A bound from hypervirial identities for a quadratic-plus-cubic potential on the line

(a) A particle on the line has H = −d²/dx² + V with V = |x|³ + 9x² (ħ²/2m = 1). E₀ is its lowest energy among odd states. Bound E₀ from below using only the relations between the moments of an eigenstate.
(b) As in (a), with V = 2|x|³ + 9x².
(c) As in (a), with V = 9|x|³ + 9x².

Bounds are rounded outwards (lower ones down, upper ones up). Gaps and percentages come from the rounded numbers as printed.

(a) Writing ψ = xf(|x|) makes f a radial function in 3 dimensions, with ∇²f = f″ + 2f′/x and weight x². Below, x stands for |x|.

In an eigenstate the commutator of H with xⁿ⁺¹ d/dx averages to zero. Eliminating f′² by the equation of motion leaves E⟨xⁿ⟩ = ⟨xⁿV + xⁿ⁺¹V′/(2n + 2)⟩ − (n(n − 1)/4)⟨xⁿ⁻²⟩. A combination of these reads E⟨w⟩ = ⟨wU⟩, and if its weight w(x) is positive then E ≥ inf U.

Here
  n = 1: E⟨x⟩ = ⟨7x⁴/4 + 27x³/2⟩
  n = 2: E⟨x²⟩ = ⟨3x⁵/2 + 12x⁴ − 1/2⟩
  n = 3: E⟨x³⟩ = ⟨11x⁶/8 + 45x⁵/4 − 3x/2⟩
The weight w = x³ − 8x²/5 + 7x/10 = x(x − 4/5)² + 3x/50 gives wU = 11x⁶/8 + 177x⁵/20 − 719x⁴/40 + 189x³/20 − 3x/2 + 4/5, and
  x(10x² − 16x + 7)(U − 9/2) = 55x⁶/4 + 177x⁵/2 − 719x⁴/4 + 99x³/2 + 72x² − 93x/2 + 8 = (x − 2/5)²[(x − 4/5)²(55x²/4 + 1901x/16 + 6217/80) + 43x³/16 + 99x²/80] + 1271x/1250 + 132/3125 ≥ 0
so E₀ ≥ 9/2 = 4.5.

Upper bound. The mean energy of any trial state is at least E₀. The state f = e^(−a²x²/2) has ⟨xⁿ⁺²⟩/⟨xⁿ⟩ = (n + 3)/(2a²) and ⟨x⟩ = 2/(√π·a), and kinetic energy 3a²/2. So ⟨H⟩ = 3a²/2 + 4/(√π·a³) + 27/(2a²), which has a minimum near a = 1.79, and a = 7/4 gives E₀ ≤ 147/32 + 256/(343√π) + 216/49 < 9.423.

So 4.500 ≤ E₀ ≤ 9.423, a gap of 52% of the height above the bottom of the well. Numerically (uncertified) E₀ ≈ 9.4125. On the same scale the lower bound misses it by 52%, and the upper by 0.11%.

(b) Here
  n = 1: E⟨x⟩ = ⟨7x⁴/2 + 27x³/2⟩
  n = 2: E⟨x²⟩ = ⟨3x⁵ + 12x⁴ − 1/2⟩
  n = 3: E⟨x³⟩ = ⟨11x⁶/4 + 45x⁵/4 − 3x/2⟩
The weight w = x³ − 13x²/8 + 11x/16 = x(x − 13/16)² + 7x/256 gives wU = 11x⁶/4 + 51x⁵/8 − 547x⁴/32 + 297x³/32 − 3x/2 + 13/16, and
  x(16x² − 26x + 11)(U − 5) = 44x⁶ + 102x⁵ − 547x⁴/2 + 137x³/2 + 130x² − 79x + 13 = (x − 1/3)²[x(x − 5/6)²(44x + 614/3) + (2155/18)(x − 9/10)² + x/18 + 4381/3240] + 4(x − 2/3)² + 5x/162 + 433/1458 ≥ 0
so E₀ ≥ 5.

Upper bound. The state f = e^(−a²x²/2) has ⟨xⁿ⁺²⟩/⟨xⁿ⟩ = (n + 3)/(2a²) and ⟨x⟩ = 2/(√π·a), and kinetic energy 3a²/2. So ⟨H⟩ = 3a²/2 + 8/(√π·a³) + 27/(2a²), which has a minimum near a = 1.84, and a = 9/5 gives E₀ ≤ 243/50 + 1000/(729√π) + 25/6 < 9.801.

So 5.000 ≤ E₀ ≤ 9.801, a gap of 49% of the height above the bottom of the well. Numerically (uncertified) E₀ ≈ 9.7890. On the same scale the lower bound misses it by 49%, and the upper by 0.12%.

(c) Here
  n = 1: E⟨x⟩ = ⟨63x⁴/4 + 27x³/2⟩
  n = 2: E⟨x²⟩ = ⟨27x⁵/2 + 12x⁴ − 1/2⟩
  n = 3: E⟨x³⟩ = ⟨99x⁶/8 + 45x⁵/4 − 3x/2⟩
The weight w = x³ − 3x²/2 + 3x/5 = x(x − 3/4)² + 3x/80 gives wU = 99x⁶/8 − 9x⁵ − 171x⁴/20 + 81x³/10 − 3x/2 + 3/4, and
  x(10x² − 15x + 6)(U − 6) = 495x⁶/4 − 90x⁵ − 171x⁴/2 + 21x³ + 90x² − 51x + 15/2 = (x − 1/3)²[x(x − 3/4)²(495x/4 + 1425/8) + (5973/64)(x − 4/5)² + 2809x/1920 + 12851/6300] + (225/28)(x − 38/135)² ≥ 0
so E₀ ≥ 6.

Upper bound. The state f = e^(−a²x²/2) has ⟨xⁿ⁺²⟩/⟨xⁿ⟩ = (n + 3)/(2a²) and ⟨x⟩ = 2/(√π·a), and kinetic energy 3a²/2. So ⟨H⟩ = 3a²/2 + 36/(√π·a³) + 27/(2a²), which has a minimum near a = 2.08, and a = 2 gives E₀ ≤ 6 + 9/(2√π) + 27/8 = 75/8 + 9/(2√π) < 11.914.

So 6.000 ≤ E₀ ≤ 11.914, a gap of 50% of the height above the bottom of the well. Numerically (uncertified) E₀ ≈ 11.8567. On the same scale the lower bound misses it by 49%, and the upper by 0.48%.